Zero-range trimers of two neutrons in a spin singlet and a ²⁰C core

Two neutrons in a spin singlet and a ²⁰C core are at rest in the continuum, with orbital angular momentum L = 0. Units are MeV and fm, with ħ²/2m = 20.74 and 1.04. The n–²⁰C and n–n pairs have zero-range s-wave forces, which act only while the third particle's wave number q is below Λ = 0.8. The scattering length is a₁ = −3, −10, −50, ∞, 50, 15 or 6 for the first, with a₂ = −18.7. Enclose the trimers' energies E = −B.

Bounds and ranges are rounded outwards (lower ends down, upper ends up), with λ and each entry of Schur's maximum rounded up. Percentage excesses come from the printed bounds.

Counting levels. Below the dimer threshold, the number of levels under −B equals the number of eigenvalues above 1 of the Skorniakov–Ter-Martirosian kernel K(q, q′) on 0 < q < Λ (Birman–Schwinger). With k = ħ²/2m, a pair ij and its spectator l have kinetic energy κp² + νq², where κ = kᵢ + kⱼ and ν = kₗ + kᵢkⱼ/κ, and d(q) is the pair's inverse scattering amplitude. Passing a particle k from a pair κ to a pair κ′ contributes w/(π sin φ) times the Legendre function Q₀(z) = artanh(1/z), where sin φ = k/√(κκ′) and w counts the exchanges:
n–²⁰C has κ = 21.78 and ν ≈ 21.73, so d₁(q) = √(0.9977q² + 0.04591B) − 1/a₁;
n–n has κ = 41.48 and ν = 11.41, so d₂(q) = √(0.2751q² + 0.02411B) − 1/a₂;
w = 1 and sin φ ≈ 0.04775 give K₁₁ ≈ 6.666 Q₀[(21.78q² + 21.78q′² + B)/(2.08qq′)]/√(d₁(q) d₁(q′));
w = √2 and sin φ ≈ 0.6900 give K₁₂ ≈ 0.6524 Q₀[(41.48q² + 21.78q′² + B)/(41.48qq′)]/√(d₁(q) d₂(q′)).
K is symmetric, and its other blocks vanish. These decimals are rounded, and everything is calculated from the unrounded κ, ν and sin φ.

Scale invariance. At B = 1/a = 0 and without the cut-off, each block multiplies q^(is − 1/2) by 2w sinh(φs)/[s sin 2φ cosh(πs/2)], with q measured in units of √κ. At s = 0 these form the matrix [1.0015, 2.1563; 2.1563, 0], whose top eigenvalue is at most λ = 2.715. It falls to 1 at s₀ ∈ [1.11729, 1.11730], so when every a is infinite there is an Efimov tower, with energy ratios tending to exp(2π/s₀) ≈ 276.9. Since Q₀ is positive and falls as B grows, Schur's test rules out levels below −B if d(q) ≥ λq√(ν/κ) for all q < Λ. Take a₁ = −50. The worst q is Λ, so B ≤ max of κ(λΛ√(ν/κ) + 1/a)² − νΛ², that is of 86.8 and 41.6.

Sharper tests. A trace of K² or K⁴ below 1 also excludes levels. For two-sided bounds, K is interpolated at n Gauss points on each of about 6 panels (more at shallower depths). Analyticity bounds the error in the Hilbert–Schmidt norm by a δ ∝ 3⁻ⁿ, and no eigenvalue moves by more. For the lowest level:
test | B ≥ | B ≤ | its excess over the best lower bound | time
Schur's test | – | 86.8 | 17982% | <0.01 s
tr K² < 1 | – | 0.982 | 105% | 0.06 s
tr K⁴ < 1 | – | 0.560 | 17% | 0.06 s
n = 7, δ ≈ 0.088 | 0.25 | 0.82 | 71% | 0.07 s
n = 10, δ ≈ 0.0033 | 0.470 | 0.491 | 2.3% | 0.08 s
n = 14, δ ≈ 4.0×10⁻⁵ | 0.47990 | 0.48016 | 0.028% | 0.1 s
n = 19, δ ≈ 1.7×10⁻⁷ | 0.4800249 | 0.4800273 | 0.00050% | 0.1 s
At that level K's largest eigenvalues in size are about 1.000, −0.607, 0.206, −0.133 and 0.045; all but the 1 are slack in the traces. The leading eigenvector is 62% n–²⁰C and 38% n–n. As the depth below threshold shrinks, the three highest eigenvalues rise (uncertified; the trace runs over all, unrounded):
depth | first | second | third | tr K²
50 | 0.0578 | 0.00039 | 3.9×10⁻⁶ | 0.004651
5 | 0.4299 | 0.0304 | 0.00273 | 0.2549
0.5 | 0.9917 | 0.2021 | 0.0440 | 1.407
0.05 | 1.324 | 0.4355 | 0.1435 | 2.670
0.005 | 1.439 | 0.5844 | 0.2415 | 3.341
5×10⁻⁵ | 1.465 | 0.6439 | 0.3062 | 3.599
5×10⁻⁷ | 1.466 | 0.6451 | 0.3085 | 3.607

The spectrum, with n = 19 (14 for the last column) and up to five levels. Depths are measured from the threshold.
a₁ | threshold B | depths of the levels | any other is shallower than
−3 | 0 | none found | 1×10⁻⁸
−10 | 0 | [0.1985, 0.1986] | 1×10⁻⁸
−50 | 0 | [0.4800, 0.4801] | 1×10⁻⁸
∞ | 0 | [0.5675, 0.5677]; [3.203×10⁻⁷, 3.206×10⁻⁷] | 1×10⁻⁸
50 | 0.008712 | [0.6538, 0.6539]; [0.0004342, 0.0004343] | 9×10⁻⁷
15 | 0.09680 | [0.8174, 0.8175] | 1×10⁻⁵
6 | 0.6050 | [1.008, 1.009] | 6×10⁻⁵
At a₁ = −10 and −50 the trimer is Borromean, as no pair binds.